The low levels of Be₂He₂H¹²⁺ as a piece of the body-centred cubic lattice

Nuclei 1–5, of charges 2, 4, 1, 2, 4, are fixed at (0,1,1), (1,0,0), (2,1,1), (2,3,1) and (3,2,2), in units of 0.6/√3. An electron in ℝ³, at distances r₁, …, r₅ from them, has H = −½Δ − 2/r₁ − 4/r₂ − 1/r₃ − 2/r₄ − 4/r₅ in atomic units. Which levels lie below −10.125, and in what order?

Bounds are rounded outwards (lower ones down, upper ones up). Gaps come from the printed bounds.

The point group C₂ makes the sites within {1,4} and {2,5} equivalent. Its 2 symmetry sectors are named here by a function that belongs to each, about the centroid, (s) being the invariant one. The second level of (s) is called 2(s). One s orbital on each of the 5 sites spans 3×(s) and 2×(z), and the 15 p orbitals span 7×(s) and 8×(z).

The table gives the distances Rᵢⱼ and, from their unrounded values, the potential of the other charges Zⱼ and ⟨H⟩ (rounded up) in each nucleus's own 1s orbital.
site | to 1 | to 2 | to 3 | to 4 | to 5 | Σ Zⱼ/Rᵢⱼ | 1s energy
1 | 0 | 0.6 | 0.693 | 0.980 | 1.15 | 13.6 | −13.8
2 | 0.6 | 0 | 0.6 | 1.15 | 1.2 | 10.1 | −17.9
3 | 0.693 | 0.6 | 0 | 0.693 | 0.6 | 19.1 | −10.7

By Birman–Schwinger, the levels below −(4.5)²/2 are as many as the eigenvalues above 4.5 of Σ ZᵢPᵢₙ/n, where Zᵢ is site i's charge and Pᵢₙ projects on its shell n of Sturmians (hydrogen orbitals with exponent 4.5) in the inner product of −½Δ + 10.125. Past shell N, replacing 1/n by 0 can only lower that count, and by 1/(N+1) only raise it. The larger count is finite once 13/(N+1) < 4.5, from N = 2 on. Interval arithmetic gives these numbers of levels in each sector, and of states in all:
N | (s) | (z) | states | time
2 | 1–10 | 1–8 | 2–18 | 20 ms
3 | 1–4 | 1–3 | 2–7 | 30 ms
4 | 2–3 | 2–3 | 4–6 | 40 ms
6 | 3 | 2 | 5 | 0.1 s
So exactly 5 states, not counting spin, lie below −10.125.

Moving the exponent from 4.5 until a count changes encloses each level E.
level | N=4 (0.2 s) | N=6 (0.5 s) | N=10 (5.3 s) | functions | last gap/(−E)
1(s) | [−20.2, −18.0] | [−19.59, −18.96] | [−19.40, −19.23] | 965 | 0.9%
2(s) | [−13.8, −11.4] | [−13.04, −12.32] | [−12.82, −12.65] | 965 | 1%
3(s) | [−11.7, −8.7] | [−11.28, −10.70] | [−11.15, −11.04] | 965 | 1%
1(z) | [−19.2, −15.3] | [−18.3, −17.1] | [−17.91, −17.63] | 960 | 2%
2(z) | [−12.2, −10.8] | [−11.79, −11.44] | [−11.690, −11.628] | 960 | 0.5%
Of 6 pairs of levels in different sectors, these columns order 3, 6 and 6. N = 10 proves 1(s) < 1(z) < 2(s) < 2(z) < 3(s).

The first excitation, to 1(z), costs between 1.32 and 1.77.

With all lengths times 2, N = 10 gives 1(s) in [−13.52, −12.60], 1(z) in [−13.49, −12.53], 2(s) in [−9.39, −9.16], 2(z) in [−8.59, −8.37] and 3(s) in [−8.105, −8.025]. These enclosures don't show that any pair changes order.